Temple and Schur bounds for Fe₄Gd as an edge-capped square

Sites 1, 2, 3, 4 are Fe³⁺ (s = 5/2); site 5 is Gd³⁺ (s = 7/2). H = Σ J Sᵢ·Sⱼ over 6 bonds (model values, cm⁻¹):
J = 55 on 3–4
J = 50 on 1–2, 1–4, 2–3
J = −1 on 1–5, 2–5
Bound E(S), the lowest energy of total spin S, and find the ground state's spin.

Bounds are rounded outwards (lower ones down, upper ones up), and the squared elements w and the terms of Schur's sum are rounded up. Errors and differences come from the printed numbers.

With S(…) summing spins, H is H₀ = 50 S(1,3)·S(2,4) − S(1,2,3,4)·S₅ plus V = 5 S₃·S₄ + S₃·S₅ + S₄·S₅. If S(1,3), S(2,4) and S(1,2,3,4) have spins a, b and c, H₀ has Kambe's levels ε = −25 a(a+1) − 25 b(b+1) + 25.5 c(c+1) − 0.5 S(S+1) + 7.875. Piece by piece,
  0.5 S(3,4,5)² ≥ 0.5×(1/2)×(3/2) = 0.375
  4 S₃·S₄ ≥ −4×(5/2)×(5/2 + 1) = −35
Pairs in several pieces get their full J: 4 + 1 = 5 on 3–4. Subtract the squares' s(s+1) terms, 1×8.75 + 0.5×15.75 = 16.625. So V ≥ 0.375 − 35 − 16.625 = −51.25.

By Weyl, a sector's nth level is at least its nth ε − 51.25; ρ is this bound for n = 2. Its first Kambe state has ⟨H⟩ = η ≥ E, where each bond of V adds J × projection factors × the dot product of the groups it joins. V's squared elements w to other states follow from 6j symbols, and only nonzero ones are listed. Temple gives E ≥ η − Σw/(ρ − η) if η < ρ. The Schur complement gives E ≥ L if L < ρ and Σ w/(ε − 51.25 − L) ≤ η − L.

S = 7/2, 136 multiplets: (a, b, c) = (5, 5, 0) at ε = −1500, (5, 5, 1) at −1449, (5, 5, 2) at −1347, (4, 5, 1) at −1199, …
  η = −1500 + 5×(1/2)×(1/2)×(−30) + 0 + 0 = −1537.5, and ρ = −1500.25.
  To (4, 5, 1) at −1199: w = 105/16 = 6.5625
  To (5, 4, 1) at −1199: w = 105/16 = 6.5625
  To (4, 4, 0) at −1000: w = 5²×275/144 < 47.744
  Temple: E ≥ −1537.5 − 60.869/37.25 ≥ −1539.135.
  Schur: L = −1537.6439 works, as 6.5625/287.3939 + 6.5625/287.3939 + 47.744/486.3939 ≤ 0.02284 + 0.02284 + 0.09816 = 0.14384 ≤ 0.1439.

S = 9/2, 136 multiplets: (a, b, c) = (5, 5, 1) at ε = −1453.5, (5, 5, 2) at −1351.5, (4, 5, 1) at −1203.5, (5, 4, 1) at −1203.5, …
  η = −1453.5 + 5×(1/2)×(1/2)×(−29) + 1×(1/4)×(7/2) + 1×(1/4)×(7/2) = −1488, and ρ = −1402.75.
  To (4, 5, 1) at −1203.5: w = (2×5 + 7×1)²×3/32 < 27.094
  To (5, 4, 1) at −1203.5: w = (2×5 + 7×1)²×3/32 < 27.094
  To (4, 5, 2) at −1101.5: w = 231/80 = 2.8875
  To (5, 4, 2) at −1101.5: w = 231/80 = 2.8875
  To (4, 4, 1) at −953.5: w = 5²×11/6 < 45.834
  Temple: E ≥ −1488 − 105.797/85.25 ≥ −1489.242.
  Schur: L = −1488.344 works, as 27.094/233.594 + 27.094/233.594 + 2.8875/335.594 + 2.8875/335.594 + 45.834/483.594 ≤ 0.11599 + 0.11599 + 0.00861 + 0.00861 + 0.09478 = 0.34398 ≤ 0.344.

S = 5/2, 120 multiplets: (a, b, c) = (5, 5, 1) at ε = −1445.5, (5, 5, 2) at −1343.5, (4, 5, 1) at −1195.5, (5, 4, 1) at −1195.5, …
  η = −1445.5 + 5×(1/2)×(1/2)×(−29) + 1×(1/4)×(−9/2) + 1×(1/4)×(−9/2) = −1484, and ρ = −1394.75.
  To (4, 5, 1) at −1195.5: w = (2×5 − 9×1)²×3/32 = 0.09375
  To (5, 4, 1) at −1195.5: w = (2×5 − 9×1)²×3/32 = 0.09375
  To (4, 5, 2) at −1093.5: w = 27/16 = 1.6875
  To (5, 4, 2) at −1093.5: w = 27/16 = 1.6875
  To (4, 4, 1) at −945.5: w = 5²×11/6 < 45.84
  Temple: E ≥ −1484 − 49.4025/89.25 ≥ −1484.554.
  Schur: L = −1484.105 works, as 0.09375/237.355 + 0.09375/237.355 + 1.6875/339.355 + 1.6875/339.355 + 45.84/487.355 ≤ 0.0004 + 0.0004 + 0.005 + 0.005 + 0.0941 = 0.1049 ≤ 0.105.

Diagonalization certifies −1537.634529 ≤ E(7/2) ≤ −1537.634528. Errors from that upper end, relative to η − E ≈ −1537.5 + 1537.634528 = 0.134528, with Schur and Ritz keeping the lowest Kambe states exactly:
  Weyl: ≥ −1551.25 (10121%)
  Temple: ≥ −1539.135 (1115%)
  1 to 2 states: ≥ −1537.6439 (7.0%), ≤ −1537.5 (100%)
  3 states: ≥ −1537.6439 (7.0%), ≤ −1537.500 (100%)
  5 states: ≥ −1537.6395 (3.7%), ≤ −1537.542 (69%)
  9 states: ≥ −1537.634533 (<0.01%), ≤ −1537.634457 (0.053%)

For other spins Weyl gives E(11/2) ≥ −1408.25 from (5, 5, 2), E(3/2) ≥ −1392.25 from (5, 5, 2), E(13/2) ≥ −1261.75 from (5, 5, 3), and no less for the rest. So S = 7/2 is lowest, by between −1488.344 + 1537.634528 = 49.290528 and −1488 + 1537.634529 = 49.634529 cm⁻¹.